Sharing the kinetic energy among the terms of the potential −0.5/√r + r⁶

In the continuum in three dimensions, H = −∇² + V(r) (ħ = 1, mass ½), with V(r) = −0.5/√r + r⁶. Bound the lowest level E for ℓ = 1, ℓ = 3 and ℓ = 5 by splitting H into two one-term problems. Errors, in brackets, are relative to the kinetic energy.

Bounds are rounded outwards (lower ones down, upper ones up), and the scaled levels ε are rounded down. Errors come from the printed numbers.

Give each term a share x of T = −∇². The lowest level of a sum is at least the sum of the lowest levels, which by scaling are 0.5^(4/3) ε/x^(1/3) for −0.5/√r and x^(3/4) ε for r⁶. Each ε is the level for coefficients of unit size. It depends on λ, where the centrifugal term is (λ² − ¼)/r². Validated node counts bound ε from below. The best shares make ⟨T⟩ equal in the pieces' own ground states. Next, λ²/r² can have its own shares y, so that a piece's kinetic part is proportional to x(−d²/dr² − 1/(4r²)) + yλ²/r², and its own λ is λ√(y/x). The best y make the pieces agree on ⟨1/r²⟩ too. Moments are uncertified, as is a piece's slack, which is its energy in the true state minus its lowest level. Errors are measured from the middle of the true level's interval.

For ℓ = 1, λ = 1.5, and the true level has 7.93765 < E < 7.93766, ⟨T⟩ ≈ 6.38 and ⟨1/r²⟩ ≈ 1.53. With ε = −0.286611 and 8.46549, equal shares give −0.143 + 5.034, or E ≥ 4.89 (48%), and ⟨T⟩ ≈ 0.0955 and 7.55. Shares 0.0214 and 0.9786 give −0.4097 + 8.3293, or E ≥ 7.919 (0.29%), with ⟨T⟩ ≈ 6.38 and 6.38, and ⟨1/r²⟩ ≈ 2.01 and 1.52. With both kinds of share:
term | x | y | own λ | ε | level | ⟨1/r²⟩ | share of slack
−0.5/√r | 0.0074 | 0.0323 | 3.1338 | −0.195794 | −0.398733 | 1.53 | 99%
r⁶ | 0.9926 | 0.9677 | 1.4811 | 8.37988 | 8.333329 | 1.53 | 1%
This sums to E ≥ 7.9345 (0.049%), so y removes 83% of the error. The radial function r exp(−½(r/b)²) has ⟨H⟩ ≈ 2.5/b² − 0.426152/√b + 39.375b⁶. At b = 0.616 that is 6.588 − 0.543 + 2.151, so E ≤ 8.20 (4.1%). The radial function r exp(−½(r/b)^2.7) has ⟨H⟩ ≈ 4.27857/b² − 0.47705/√b + 6.96506b⁶. At b = 0.818 that is 6.3943 − 0.5275 + 2.0866, so E ≤ 7.954 (0.26%).

For ℓ = 3, λ = 3.5, and the true level has 18.434265 < E < 18.434266, ⟨T⟩ ≈ 14.2 and ⟨1/r²⟩ ≈ 0.839. With ε = −0.184006 and 18.9027, equal shares give −0.09 + 11.24, or E ≥ 11.1 (52%), and ⟨T⟩ ≈ 0.0613 and 16.9. Shares 0.00842 and 0.99158 give −0.3589 + 18.7832, or E ≥ 18.424 (0.072%), with ⟨T⟩ ≈ 14.2 and 14.2, and ⟨1/r²⟩ ≈ 0.986 and 0.838. With both kinds of share:
term | x | y | own λ | ε | level | ⟨1/r²⟩
−0.5/√r | 0.0022 | 0.0106 | 7.6826 | −0.115291 | −0.351788 | 0.836
r⁶ | 0.9978 | 0.9894 | 3.4852 | 18.8163 | 18.785245 | 0.839
This sums to E ≥ 18.43345 (0.0057%), so y removes 92% of the error. The radial function r³ exp(−½(r/b)^2.8) has ⟨H⟩ ≈ 9.27173/b² − 0.420419/√b + 16.9455b⁶. At b = 0.808 that is 14.2016 − 0.4677 + 4.7154, so E ≤ 18.450 (0.11%).

For ℓ = 5, λ = 5.5, and the true level has 31.279425 < E < 31.279426, ⟨T⟩ ≈ 23.8 and ⟨1/r²⟩ ≈ 0.631. With ε = −0.141309 and 31.7192, equal shares give −0.07 + 18.86, or E ≥ 18.7 (53%), and ⟨T⟩ ≈ 0.0471 and 28.3. Shares 0.00469 and 0.99531 give −0.33502 + 31.60756, or E ≥ 31.2725 (0.029%), with ⟨T⟩ ≈ 23.8 and 23.8, and ⟨1/r²⟩ ≈ 0.708 and 0.631. With both kinds of share:
term | x | y | own λ | ε | level | ⟨1/r²⟩
−0.5/√r | 0.0011 | 0.00549 | 12.287 | −0.0858967 | −0.330222 | 0.631
r⁶ | 0.9989 | 0.99451 | 5.4879 | 31.6354 | 31.609297 | 0.631
This sums to E ≥ 31.27907 (0.0015%), so y removes 95% of the error. The radial function r⁵ exp(−½(r/b)^2.8) has ⟨H⟩ ≈ 14.6491/b² − 0.389259/√b + 34.0166b⁶. At b = 0.784 that is 23.8330 − 0.4396 + 7.8993, so E ≤ 31.293 (0.057%).